One electron on the bare nuclei of C₃H₄FNO₂ (SMILES O=[N+]([O-])C1(F)CC1)

The 11 nuclei of C₃H₄FNO₂ are fixed by this idealized Z-matrix, in bohr and degrees:
O1
N2 O1 2.34
O3 N2 2.34 O1 126.2
C4 N2 2.8 O1 116.9 O3 180
F5 C4 2.63 N2 117.8 O1 −90
C6 C4 2.85 N2 117.6 O1 124
C7 C6 2.84 C4 60.2 N2 −107
H8 C6 2.05 C4 118.7 C7 108
H9 C6 2.05 C4 117 C7 −109
H10 C7 2.05 C4 118.7 C6 −108
H11 C7 2.05 C4 117 C6 109
One nonrelativistic electron in ℝ³ has H = −½Δ − Σ Zᵢ/rᵢ in atomic units. We enclose the deepest levels of this ion, C₃H₄FNO₂⁵³⁺.

Bounds are rounded outwards (lower ones down, upper ones up). Percentages come from the printed numbers.

Near a nucleus Z, the other 10 attract by Φ + U₁ + U₂ + …, where the multipole Uₗ has the angular mean square (Mₗrˡ)²/(2l+1), so M₁ is the field. Its 1s level should be near e = −Z²/2 − Φ. Distances are shown rounded, but all sums use them unrounded.
O1: Φ = 7/2.34 + 8/4.17 + 6/4.39 + 9/5.97 + 6/6.59 + 6/5.61 + 1/6.97 + 1/8.39 + 1/5.33 + 1/7.09 ≈ 10.354, so e ≈ −42.354. The fields, 1.3 from N2, 0.46 from O3, 0.31 from C4, 0.25 from F5 and 6 more, combine to M₁ = 2.41; M₂ = 0.682 and M₃ = 0.245.
N2: Φ = 2×8/2.34 + 6/2.8 + 9/4.65 + 2×6/4.83 + 1/5.18 + 1/6.53 + 1/5.17 + 1/6.52 ≈ 14.094, so e ≈ −38.594. The fields, 1.5 from O1, 1.5 from O3, 0.77 from C4, 0.42 from F5 and 6 more, combine to M₁ = 0.336; M₂ = 0.843 and M₃ = 0.518.
O3: Φ = 8/4.17 + 7/2.34 + 6/4.39 + 9/5.97 + 6/5.63 + 6/6.59 + 1/5.35 + 1/7.11 + 1/6.96 + 1/8.39 ≈ 10.351, so e ≈ −42.351. The fields, 1.3 from N2, 0.46 from O1, 0.31 from C4, 0.25 from F5 and 6 more, combine to M₁ = 2.41; M₂ = 0.682 and M₃ = 0.245.
C4: Φ = 2×8/4.39 + 7/2.8 + 9/2.63 + 2×6/2.85 + 2×1/4.24 + 2×1/4.20 ≈ 14.725, so e ≈ −32.725. The fields, 1.3 from F5, 0.89 from N2, 0.74 from C6, 0.74 from C7 and 6 more, combine to M₁ = 0.261; M₂ = 0.506 and M₃ = 0.377.
F5: Φ = 2×8/5.97 + 7/4.65 + 6/2.63 + 6/4.64 + 6/4.65 + 2×1/6.38 + 1/4.95 + 1/4.96 ≈ 9.767, so e ≈ −50.267. The fields, 0.87 from C4, 0.32 from N2, 0.28 from C6, 0.28 from C7 and 6 more, combine to M₁ = 2.03; M₂ = 0.466 and M₃ = 0.133.
C6: Φ = 8/6.59 + 7/4.83 + 8/5.63 + 6/2.85 + 9/4.64 + 6/2.84 + 2×1/2.05 + 2×1/4.22 ≈ 11.690, so e ≈ −29.690. The fields, 0.74 from C7, 0.74 from C4, 0.42 from F5, 0.30 from N2 and 6 more, combine to M₁ = 1.91; M₂ = 0.360 and M₃ = 0.191.
C7: Φ = 8/5.61 + 7/4.83 + 8/6.59 + 6/2.85 + 9/4.65 + 6/2.84 + 2×1/4.22 + 2×1/2.05 ≈ 11.690, so e ≈ −29.690. The fields, 0.74 from C6, 0.74 from C4, 0.42 from F5, 0.30 from N2 and 6 more, combine to M₁ = 1.91; M₂ = 0.359 and M₃ = 0.191.

Cutting space into disjoint balls and their exterior, with Neumann conditions, lowers every level. For a nucleus alone in a ball of radius d, the slopes of hydrogen's regular s and p solutions at Zd give floors, in units of Z²: F (d = 1.1) has its first two levels above −0.501×81 and −0.142×81; O (d = 0.7) has its first two levels above −0.503×64 and −0.181×64; N (d = 0.8) has its first two levels above −0.503×49 and −0.181×49; C (d = 0.9) has its first two levels above −0.504×36 and −0.183×36; H (d = 0.6) has no level under −2.557. In N2's ball the others attract by at most Σ Z/(distance − 0.8) ≈ 2×8/1.54 + 6/2 + 9/3.85 + 2×6/4.03 + 1/4.38 + 1/5.73 + 1/4.37 + 1/5.72, which rounds up to 19.6. The exterior's potential is harmonic, so it is lowest on some ball's surface. For each ball, here are that attraction, the floors under its first two levels, and the floor under the potential on its surface.
ball | others | first | second | surface
O1, O3 | 12.9 | −45.1 | −24.5 | −24.4
N2 | 19.6 | −44.3 | −28.5 | −28.4
C4 | 20.9 | −39.1 | −27.5 | −27.6
F5 | 13.5 | −54.1 | −25.1 | −21.7
C6, C7 | 15.8 | −34.0 | −22.4 | −22.5
H8 (the worst H) | 14.3 | −16.9 | – | −16.0
So at most 7 levels lie under ρ = −28.5, set by N2's second level, and the ground energy is at least −54.1, against −1458 for the united atom.

With that count, Temple's lower bound lies about σ²/(−28.5 − e) under the energy of a trial function with variance σ². A plain 1s has σ² ≈ M₁²/Z² + 9M₂²/2Z⁴ + 45M₃²/Z⁶. The factor 1 + Σ Uₗ(1/(lZ²) + r/((l+1)Z)), over l ≤ L, cancels those multipoles and gains about 9M₁²/4Z⁴ + 15M₂²/2Z⁶ + 525M₃²/8Z⁸.
O1: σ² ≈ 2.41²/64 + 0.682²/910 + 0.245²/5825 ≈ 0.091, and with every remainder bounded it is at most 0.092, costing 0.092/13.9 = 0.0066. Polarizing gains 0.0032 + 1.3×10⁻⁵ + 2.3×10⁻⁷, and leaves σ² ≤ 0.00086, 9.8×10⁻⁵, 8.2×10⁻⁵ for L = 1, 2, 3.
N2: σ² ≈ 0.336²/49 + 0.843²/534 + 0.518²/2614 ≈ 0.0037, and with every remainder bounded it is at most 0.0039, costing 0.0039/10.1 = 0.00039. Polarizing gains 0.00011 + 4.5×10⁻⁵ + 3.1×10⁻⁶, and leaves σ² ≤ 0.0015, 0.00012, 5.9×10⁻⁶ for L = 1, 2, 3.
O3: σ² ≈ 2.41²/64 + 0.682²/910 + 0.245²/5825 ≈ 0.091, and with every remainder bounded it is at most 0.092, costing 0.092/13.9 = 0.0066. Polarizing gains 0.0032 + 1.3×10⁻⁵ + 2.3×10⁻⁷, and leaves σ² ≤ 0.00086, 9.8×10⁻⁵, 8.2×10⁻⁵ for L = 1, 2, 3.
C4: σ² ≈ 0.261²/36 + 0.506²/288 + 0.377²/1037 ≈ 0.0029, and with every remainder bounded it is at most 0.0030, costing 0.0030/4.23 = 0.00071. Polarizing gains 0.00012 + 4.1×10⁻⁵ + 5.6×10⁻⁶, and leaves σ² ≤ 0.0011, 0.00017, 6.9×10⁻⁶ for L = 1, 2, 3.
F5: σ² ≈ 2.03²/81 + 0.466²/1458 + 0.133²/11810 ≈ 0.051, and with every remainder bounded it is at most 0.051, costing 0.051/21.8 = 0.0023. Polarizing gains 0.0014 + 3.1×10⁻⁶ + 2.7×10⁻⁸, and leaves σ² ≤ 0.00023, 1.8×10⁻⁵, 1.5×10⁻⁵ for L = 1, 2, 3.
C6: σ² ≈ 1.91²/36 + 0.360²/288 + 0.191²/1037 ≈ 0.10, and with every remainder bounded it is at most 0.11, costing 0.11/1.19 = 0.092. Polarizing gains 0.0063 + 2.1×10⁻⁵ + 1.4×10⁻⁶, and leaves σ² ≤ 0.0014, 0.00040, 0.00035 for L = 1, 2, 3.
C7: σ² ≈ 1.91²/36 + 0.359²/288 + 0.191²/1037 ≈ 0.10, and with every remainder bounded it is at most 0.11, costing 0.11/1.19 = 0.092. Polarizing gains 0.0063 + 2.1×10⁻⁵ + 1.4×10⁻⁶, and leaves σ² ≤ 0.0014, 0.00040, 0.00035 for L = 1, 2, 3.

Lehmann's method treats the 7 functions together: if (H−λ)(H−ρ) is negative on the span of m of them, m levels lie between λ and ρ. Terms between sites are bounded by Cauchy–Schwarz. This and Ritz's upper bounds take 0.9 s of interval arithmetic. The table has each level's enclosure without polarization, its widths before rounding as L grows, and the best enclosure.
level | near | L=0 | widths at L=1, 2, 3 | best | width/Φ
1 | F5 | [−50.2695, −50.2671] | 1×10⁻⁵, 7×10⁻⁷, 6×10⁻⁷ | [−50.2685494, −50.2685487] | 7×10⁻⁶%
2 | O1 | [−42.3610, −42.3543] | 6×10⁻⁵, 6×10⁻⁶, 5×10⁻⁶ | [−42.357581, −42.357575] | 6×10⁻⁵%
3 | O3 | [−42.3579, −42.3512] | 6×10⁻⁵, 6×10⁻⁶, 5×10⁻⁶ | [−42.354437, −42.354431] | 6×10⁻⁵%
4 | N2 | [−38.59429, −38.59390] | 0.0001, 1×10⁻⁵, 7×10⁻⁷ | [−38.5940571, −38.5940563] | 6×10⁻⁶%
5 | C4 | [−32.72611, −32.72539] | 0.0003, 4×10⁻⁵, 2×10⁻⁶ | [−32.725563, −32.725560] | 2×10⁻⁵%
6 | C6/C7 | [−29.778, −29.690] | 0.002, 0.001, 0.001 | [−29.6978, −29.6967] | 0.009%
7 | C6/C7 | [−29.777, −29.689] | 0.002, 0.0009, 0.0009 | [−29.6970, −29.6960] | 0.009%

C7 and C6, 2.84 apart, have an element of H − e of at most 0.0007 between their functions. Levels 6 and 7 aren't resolved, and differ by at most 0.0018. Only the rounding of the Z-matrix makes Φ differ within {O1, O3} and {C6, C7}, which symmetry would make equivalent. The C levels spread over at least 3.02, from C4 up to C6/C7. To more digits O3's e is in [−42.3512071, −42.3512070], so level 3 lies between 0.00322 and 0.00323 below it. The balls' −54.1 was 7.6% too low.